A moment hierarchy for spins 3/2 on a 16-site fragment of the simple cubic lattice

All 16 sites have spin s = 3/2. H = Σ J Sᵢ·Sⱼ over 24 bonds:
J = 1 on 1–3, 1–7, 2–3, 2–9, 3–4, 3–5, 3–10, 4–11, 5–13, 6–7, 6–9, 7–8, 7–10, 7–14, 8–11, 9–10, 9–12, 9–15, 10–11, 10–13, 10–16, 12–13, 14–16, 15–16
It has 4.3×10⁹ states and 6 site symmetries. Enclose its ground-state energy E₀.

Bounds are rounded outwards (lower ones down, upper ones up). Gaps and percentages come from the printed bounds.

Luttinger–Tisza. As a matrix, J + diag(μ) ⪰ 0 for μ = 2 on {1,2,4,5,6,8,12,14,15}, 5 on {3,7,9}, 6 on {10} and 3 on {11,13,16}. Then H + ½Σ μSᵢ² is a sum of squares, and E₀ ≥ −½Σ μ s(s+1) = −½(9×2×3.75 + 3×5×3.75 + 6×3.75 + 3×3×3.75) ≥ −90.000. With s² instead, unentangled states have ⟨H⟩ ≥ −54.000.

Or split H into solvable pieces and their symmetry images, and add up the minima. S(A) sums the spins on the sites A:
  S₃·S(1,2,4,5,10) ≥ −(3/2)×(15/2 + 1) = −12.75; likewise S₇·S(1,6,8,10,14) and S₉·S(2,6,10,12,15)
  S₁₁·S(4,8,10) ≥ −(3/2)×(9/2 + 1) = −8.25; likewise S₁₃·S(5,10,12) and S₁₆·S(10,14,15)
So E₀ ≥ −3×12.75 − 3×8.25 = −63. Luttinger–Tisza's optimum would make S₃·S(1,2,4,5,10) ≈ −18.8, below its minimum.

Matrix-product states of spin 6 keeping 10, 30, 100 and 300 multiplets (16 s) certify E₀ ≤ −60.815, −61.078, −61.098 and −61.098. From below, minimize ⟨H⟩ over moments that obey ⟨O†O⟩ ≥ 0 for O in a growing span of operators, and two commutator conditions that any ground state meets. Quadratics are Sᵢ·Sⱼ, Sᵢ×Sⱼ and the symmetric traceless tensors SᵢᵃSⱼᵇ (also with i = j). Gaps are relative to the best trial energy, −61.098:
  the identity and the 16 spins, which is Luttinger–Tisza with the best μ (26 moments, <0.1 s): E₀ ≥ −90.000, gap 47%
  + quadratics on the 24 bonds (234 moments, <0.1 s): E₀ ≥ −62.952, gap 3.0%
  + quadratics on 69 pairs within distance 2 (957 moments, 0.9 s): E₀ ≥ −61.383, gap 0.47%
  + quadratics on all 120 pairs (1302 moments, 4 s): E₀ ≥ −61.233, gap 0.22%
  + ⟨[H, Sᵢ·Sⱼ×Sₖ]⟩ = 0 (1302 moments, 4 s): E₀ ≥ −61.228, gap 0.21%
  + ⟨[O†, [H, O]]⟩ ≥ 0 (1302 moments, 12 s): E₀ ≥ −61.208, gap 0.18%
  + Sᵢ(Sⱼ·Sₖ) and Sᵢ·Sⱼ×Sₖ on connected sites (5238 moments, 63 s): E₀ ≥ −61.114, gap 0.026%
So −3.8197 ≤ E₀/16 ≤ −3.8186. Entanglement gains at least −54 + 61.098 = 7.098, and the enclosure's width, 0.016, is 0.23% of that.

The quadratics gain 28.767 in reaching −61.233. That bound falls to −63.362 (7% of the gain lost) without Sᵢ·Sⱼ, falls to −75.619 (50% of the gain lost) without Sᵢ×Sⱼ and barely changes without the tensors.

Uncertified mean ⟨Sᵢ·Sⱼ⟩ in the last relaxation (trial state in brackets), for 42 of the 120 pairs:
  distance 1: −2.54 (−2.54) on 6 pairs like 1–3, −2.51 (−2.51) on 6 pairs like 3–4, −2.34 (−2.34) on 3 pairs like 3–10, −2.77 (−2.77) on 6 pairs like 4–11, −2.39 (−2.39) on 3 pairs like 10–11
  distance 2: 2.18 (2.18) on 3 pairs like 1–2, 2.14 (2.14) on 6 pairs like 1–4
  distance 3: −2.04 (−2.04) on 3 pairs like 1–9
  distance 4: 2.05 (2.05) on 6 pairs like 1–12
The pieces' gap of 3.1% arises as the trial state's unrounded correlations give S₃·S(1,2,4,5,10) ≈ −12.44 against −12.75 and S₁₁·S(4,8,10) ≈ −7.93 against −8.25.

With ⟨H⟩ at most the trial energy, quadratics and commutators certify that in any ground state ⟨Sᵢ·Sⱼ⟩, averaged over the 3 pairs like 3–10, is in [−2.38, −2.28], below the unentangled limit −2.25. Likewise 41.2 ≤ S(S+1) ≤ 43, so the total spin is 6. As no loop is frustrated, Lieb–Mattis agrees.